3 to 8 fermions held together by a power-law potential in two dimensions

N identical fermions move in the two-dimensional continuum at zero total momentum, with H = Σpᵢ²/2m + Σv(rᵢⱼ) over all pairs and v(r) = r⁴. Units are ħ = m = 1. All have the same spin. Bound the bottom E of the spectrum for N = 3, 5 and 8.

Bounds are rounded outwards (lower ones down, upper ones up), with each boson energy in the summary rounded up. Gaps come from the printed numbers.

Pairs. At zero total momentum H is the sum over pairs of ap² + v with a = 2/N (Hall–Post), so an even pair is above that operator's lowest even level, and an odd pair above its lowest odd one. Here every pair is odd.
Stars. H is also half the sum, over each choice of a central particle, of the others moving independently around it in ap² + v with a = 1/(N − 1) (Lévy-Leblond). They must fill its levels by Pauli's rule. Let Fₙ be the sum of the lowest n states; labels such as 1p count the levels within a partial wave. A spin state with n particles then contributes [(N − n)Fₙ + nFₙ₋₁]/2.
Upper bounds come from determinants of oscillator orbitals, the lowest being exp(−r²/2s), filled in the order x, y, xx, xy, …. With Q quanta, their internal kinetic energy is (Q + (N − 1))/2s, and their potential energy is a sum of Talmi integrals Iₖ, the means of v in the densities r²ᵏ exp(−r²/2s). As v is convex in r², any tangent α + λr² lies below it, and that solvable problem bounds E from the same side (envelope theory).

N = 3. At a = 2/3 the even and odd levels are at least 1.789 and 4.116. So E ≥ 3 × 4.116 ≥ 12.34. At a = 1/2 the lowest states are at or above 1.477 (1s) and 3.398 (1p ×2), so E ≥ 1.5 F₂ = 1.5 × 4.875 ≥ 7.31. The determinant has Q = 2 and ⟨H⟩ = 2/s + 3I₁. At s = 0.24, I₀, I₁, … ≈ 0.46080, 1.3824, so ⟨H⟩ ≈ 8.3333 + 4.1472 and E ≤ 12.49. The tangent at r = 1.05 has α ≈ −1.216 and λ ≈ 2.205, so E ≥ 3α + 4√(6λ) ≥ 10.90.

N = 5. At a = 2/5 the even and odd levels are at least 1.272 and 2.928. So E ≥ 10 × 2.928 ≥ 29.28. At a = 1/4 the lowest states are at or above 0.930 (1s), 2.140 (1p ×2) and 3.543 (1d ×2), so E ≥ 2.5 F₄ = 2.5 × 8.753 ≥ 21.88. The determinant has Q = 6 and ⟨H⟩ = 5/s + (79/8)I₁ − (19/4)I₂ + (39/8)I₃. At s = 0.184, I₀, I₁, … ≈ 0.27085, 0.81254, 1.6251, 2.7085, so ⟨H⟩ ≈ 27.174 + 13.509 and E ≤ 40.69. The tangent at r = 1.04 has α ≈ −1.1699 and λ ≈ 2.1632, so E ≥ 10α + 10√(10λ) ≥ 34.81.

N = 8. At a = 1/4 the even and odd levels are at least 0.930 and 2.140. So E ≥ 28 × 2.140 ≥ 59.92. At a = 1/7 the lowest states are at or above 0.640 (1s), 1.474 (1p ×2), 2.439 (1d ×2), 2.604 (2s) and 3.509 (1f ×2), so E ≥ 4 F₇ = 4 × 14.579 ≥ 58.31. The determinant has Q = 14 and ⟨H⟩ = 10.5/s + (1807/64)I₁ − (463/16)I₂ + (1341/32)I₃ − (415/16)I₄ + (815/64)I₅. At s = 0.147, I₀, I₁, … ≈ 0.172872, 0.518616, 1.03723, 1.72872, 2.59308, 3.63031, so ⟨H⟩ ≈ 71.429 + 36.044 and E ≤ 107.48. The tangent at r = 1.02 has α ≈ −1.0824 and λ ≈ 2.0808, so E ≥ 28α + 21√(16λ) ≥ 90.86.

Summary. The first bound puts every pair in the even level. The gap is between the best lower bound and the upper one, relative to the trial state's kinetic energy.
N | no Pauli rule | parity | stars | envelope | upper bound | gap
3 | 5.36 | 12.34 | 7.31 | 10.90 | 12.49 | 1.8% (parity)
5 | 12.72 | 29.28 | 21.88 | 34.81 | 40.69 | 22% (envelope)
8 | 26.04 | 59.92 | 58.31 | 90.86 | 107.48 | 23% (envelope)
Subtracting the energy of a Gaussian state of as many bosons proves that antisymmetry costs at least 12.34 − 5.46 = 6.88 for N = 3, 34.81 − 12.93 = 21.88 for N = 5 and 90.86 − 26.46 = 64.40 for N = 8.